Casimir bounds for a Heisenberg magnet on a graph of five sites and six bonds

Site i has spin sᵢ and spin vector Sᵢ (ħ = 1). Enclose the lowest eigenvalue E₀ of
  (a) H = S₁·S₂ + S₁·S₃ + S₂·S₃ + S₂·S₄ + S₃·S₄ + S₃·S₅, with spin 1/2 on sites 1, 2 and 4; 3/2 on sites 3 and 5
  (b) H = S₁·S₂ + 2S₁·S₃ + 2S₂·S₃ + S₂·S₄ + 2S₃·S₄ + 2S₃·S₅, with all spins 3/2
  (c) H = 5S₁·S₂ + 4S₁·S₃ + 5S₂·S₃ + 5S₂·S₄ + 4S₃·S₄ + 4S₃·S₅, with spin 3/2 on sites 1, 3, 4 and 5; 1/2 on site 2

Bounds are rounded outwards (lower ones down, upper ones up). Percentages come from the rounded numbers as printed.

(a) Giving each term its own lowest eigenvalue, E₀ ≥ −9. Larger blocks can do better, and the addition of angular momenta solves some of them.

If the spins of two groups of sites add up to p ≥ q, the scalar product of their spin vectors is at least −q(p + 1). Allowing stars (a site with some of its neighbours), write H as the sum of the left sides in
  S₂·(S₁ + S₄) ≥ −(1/2)·2 = −1
  S₃·(S₁ + S₂ + S₄ + S₅) ≥ −(3/2)·4 = −6
So E₀ ≥ −7. Allowing fully connected groups gains nothing. Allowing bipartite blocks (two groups with every bond between them) gains nothing.

For an upper bound, take the state with
  S₁ + S₂ + S₄ + S₅ (spin 3) and S₃ coupled to spin 3/2 up, with scalar product −6 and ⟨S₁ᶻ⟩ = ⟨S₂ᶻ⟩ = ⟨S₄ᶻ⟩ = 2/5, ⟨S₃ᶻ⟩ = −9/10, ⟨S₅ᶻ⟩ = 6/5
In a group of sites at its largest spin p, Sᵢ acts as sᵢ/p times the group's spin, and an inner bond gives sᵢsⱼ. The moments follow from a rule: if spins p and q are coupled to total spin S with Sᶻ = S, the first has the mean z component [S(S+1) + p(p+1) − q(q+1)]/(2S + 2). This gives ⟨H⟩ = 1/4 − 1 − 1 + 1/4 − 1 − 3 = −11/2 = −5.5.

Hence −7 ≤ E₀ ≤ −5.5, a gap of 27% of the trial energy's depth below the spectrum's mean (at 0). Numerically (uncertified) E₀ ≈ −5.5000, so the lower bound has all of the slack.

(b) Term by term, E₀ ≥ −75/2.

Allowing stars, write H as the sum of the left sides in
  S₂·(S₁ + S₄) ≥ −6
  2S₃·(S₁ + S₂ + S₄ + S₅) ≥ −2·(3/2)·7 = −21
So E₀ ≥ −27.

Over all pairs of a group with total spin S, Σ Sᵢ·Sⱼ = [S(S+1) − Σ sᵢ(sᵢ+1)]/2. Allowing fully connected groups, write H as the sum of the left sides in
  S₃·S₅ ≥ −(3/2)·(5/2) = −15/4
  S₃·(S₁ + S₄ + S₅) ≥ −(3/2)·(11/2) = −33/4
  S₁·S₂ + S₁·S₃ + S₂·S₃ ≥ (3/4 − 3·(15/4))/2 = −21/4
  S₂·S₃ + S₂·S₄ + S₃·S₄ ≥ −21/4
The shared terms add up: 1 + 1 = 2 for S₃·S₅, S₁·S₃, S₃·S₄, S₂·S₃. So E₀ ≥ −45/2 = −22.5. Allowing bipartite blocks gains nothing.

For an upper bound, take the state with
  S₂ + S₃ (spin 3) and S₁ + S₄ + S₅ (spin 9/2) coupled to spin 3/2 up, with scalar product −33/2 and ⟨S₁ᶻ⟩ = ⟨S₄ᶻ⟩ = ⟨S₅ᶻ⟩ = 11/10, ⟨S₂ᶻ⟩ = ⟨S₃ᶻ⟩ = −9/10
This gives ⟨H⟩ = −11/4 + 2·(−11/4) + 2·(9/4) − 11/4 + 2·(−11/4) + 2·(−11/4) = −35/2 = −17.5.

Hence −22.5 ≤ E₀ ≤ −17.5, a gap of 29% of the trial energy's depth below the spectrum's mean (at 0). Numerically E₀ ≈ −18.5000, so the lower bound has 80% of the slack.

(c) Term by term, E₀ ≥ −255/4.

Allowing stars, write H as the sum of the left sides in
  4S₂·(S₁ + S₄) ≥ −4·(1/2)·4 = −8
  S₂·(S₁ + S₃ + S₄) ≥ −(1/2)·(11/2) = −11/4
  4S₃·(S₁ + S₂ + S₄ + S₅) ≥ −4·(3/2)·6 = −36
Here 4 + 1 = 5 for S₁·S₂, S₂·S₄; 1 + 4 = 5 for S₂·S₃. So E₀ ≥ −187/4 = −46.75.

Allowing fully connected groups, write H as the sum of the left sides in
  (5/2)S₃·S₅ ≥ −(5/2)·(3/2)·(5/2) = −75/8
  (5/2)S₂·(S₁ + S₄) ≥ −(5/2)·(1/2)·4 = −5
  (3/2)S₃·(S₁ + S₄ + S₅) ≥ −(3/2)·(3/2)·(11/2) = −99/8
  (5/2)[S₁·S₂ + S₁·S₃ + S₂·S₃] ≥ (5/2)(3/4 − 2·(15/4) − 3/4)/2 = −75/8
  (5/2)[S₂·S₃ + S₂·S₄ + S₃·S₄] ≥ (5/2)(3/4 − 3/4 − 2·(15/4))/2 = −75/8
Here 5/2 + 3/2 = 4 for S₃·S₅; 5/2 + 5/2 = 5 for S₁·S₂, S₂·S₄, S₂·S₃; 3/2 + 5/2 = 4 for S₁·S₃, S₃·S₄. So E₀ ≥ −91/2 = −45.5. Allowing bipartite blocks gains nothing.

For an upper bound, take the state with
  S₁ + S₄ + S₅ (spin 9/2) and S₂ + S₃ (spin 2) coupled to spin 5/2 up, with scalar product −11 and ⟨S₁ᶻ⟩ = ⟨S₄ᶻ⟩ = ⟨S₅ᶻ⟩ = 55/42, ⟨S₂ᶻ⟩ = −5/14, ⟨S₃ᶻ⟩ = −15/14
This gives ⟨H⟩ = 5·(−11/12) + 4·(−11/4) + 5·(3/4) + 5·(−11/12) + 4·(−11/4) + 4·(−11/4) = −461/12 ≤ −38.4166.

Hence −45.5 ≤ E₀ ≤ −38.4166, a gap of 18% of the trial energy's depth below the spectrum's mean (at 0). Numerically E₀ ≈ −39.3403, so the lower bound has 87% of the slack.